The best shape of cluster for the Kondo lattice model on the square lattice at n = 1/2

Spin-½ electrons move on an infinite two-dimensional lattice. Each site i also has a localized spin ½, labelled i′. The bond vectors, in the lattice basis, are (1,0), (0,1). Each site has four bonds.

  H = −Σ_bonds t T_ij + Σ_sites J_K S_i·S_i′,

with T_ij = Σ_σ (c†_iσ c_jσ + h.c.), n_i = n_i↑ + n_i↓ and S_i the spin at i. Here t = 1 and J_K = 1. There are n = 1/2 electrons per site, and e is the ground-state energy per site.

Which of these clusters of four sites gives the highest lower bound on e? Sites are named by position, so 10 is the site at (1,0).
  (a) 01 02 10 11
  (b) 00 01 02 11
  (c) 00 01 10 11

Bounds are rounded outwards (lower ones down, upper ones up). Gaps come from the printed numbers.

Averaging a ground state over the lattice's symmetries keeps its energy and gives equivalent terms equal means. So if a cluster operator h has the same total coefficient, for each type of term, as one cell of H − μ Σ n_i, then e − 0.5μ = ⟨h⟩, which is at least the lowest level λ of h over all sectors of particle number and Sᶻ. Each bound has its own best μ, and a cluster's means refer to a mixture of the lowest states of h with the right density. A cell has two bonds, so with the sites numbered as listed, equal weights are:
cluster | bonds | shape | weight of a bond | of a site
(a) | 12 14 34 | path | 2/3 | 1/4
(b) | 12 23 24 | star | 2/3 | 1/4
(c) | 12 13 24 34 | 4-ring | 1/2 | 1/4

Upper bounds come from trial states. Uncorrelated sites, filled at random so as to minimize just the on-site terms, have energy −0.375. A Fermi sea among frozen local spins (a net spin of 0.06 per site) gives e ≤ −1.3247. Separate strips holding 4/5 of the bonds, in matrix-product states of bond dimension 50, give e ≤ −1.1890. A gap is the distance from a lower bound to −1.3247, relative to the energy −0.375 + 1.3247 = 0.9497 gained over the uncorrelated sites.

Each bound is at its best μ. N lists the particle numbers in one optimal mixture, with uncertified probabilities.
cluster | equal weights | optimized weights | gap | N | seconds
(a) | −2.1875 | −2.0290 | 74% | 2 | 0.3
(b) | −2.3250 | −2.0204 | 73% | 2 | 0.2
(c) | −2.0284 | −2.0284 | 74% | 2 | 0.2

Cluster (b) is best after optimization, while with equal weights (c) is best. More bonds do not settle it: (c) has 4, against 3 in (b). Reweighting helps (b) most, by 0.3046.

The weights of (a), at μ = −3.41, round to
  h = −0.92(T_12 + T_34)/2 − 1.08 T_14 + (S_1·S_1′ + S_4·S_4′)/2 + 2.8(n_1 + n_4)/2 + 0.61(n_2 + n_3)/2.
With 0, 1, 2, … electrons the lowest levels are about 0.00, −0.299, −0.324, −0.13, 0.10, 0.74, 1.62, 3.99, 6.82. The proved minimum gives e ≥ −0.3241 − 3.41 × 0.5 = −2.0291. A separate certificate, not shown, has less rounded coefficients, and its own minimum over all particle numbers gives −2.0290.

For (b), at μ = −3.02, h is the sum over rows of the coefficient times the average of the operators.
operators | equal share | mean at equal shares (uncertified) | optimized coefficient, rounded
S_i·S_i′, total 1:
  S_1·S_1′, S_3·S_3′, S_4·S_4′ | 3/4 | −0.03 | 0.37
  S_2·S_2′ | 1/4 | −0.03 | 0.63
n_i, total 3.02:
  n_1, n_3, n_4 | 3/4 | 0.34 | 1.25
  n_2 | 1/4 | 0.99 | 1.77
The terms that leave no choice add −2(T_12 + T_23 + T_24)/3.
The levels are about 0.00, −0.39, −0.510, −0.19, 0.18, 0.65, 1.16, 3.24, 6.04. The proved minimum gives e ≥ −0.5104 − 3.02 × 0.5 = −2.0204. Equal weights let ⟨n_2⟩ exceed ⟨n_1⟩ by 0.65, and the optimum brings both to about 0.50.

The gap 0.6957 of (b) splits among the terms of H by the difference of their uncertified means:
term | coefficient per site | mean in the bound | in the best trial state | part of the gap
T_ij | −2 | 0.988 | 0.650 | 0.676
S_i·S_i′ | 1 | −0.044 | −0.024 | 0.020

Two shapes can share H, each adding its own λ. Pairing (b) with (a) or (c) gains nothing at this precision.

Result: −2.0204 ≤ e ≤ −1.3247, a gap of 73%. The lower bound comes from cluster (b), as worked above.

With J_K tripled, the optimized bounds become (a) −2.3810, (b) −2.2514 and (c) −2.3282, so the lead is unchanged.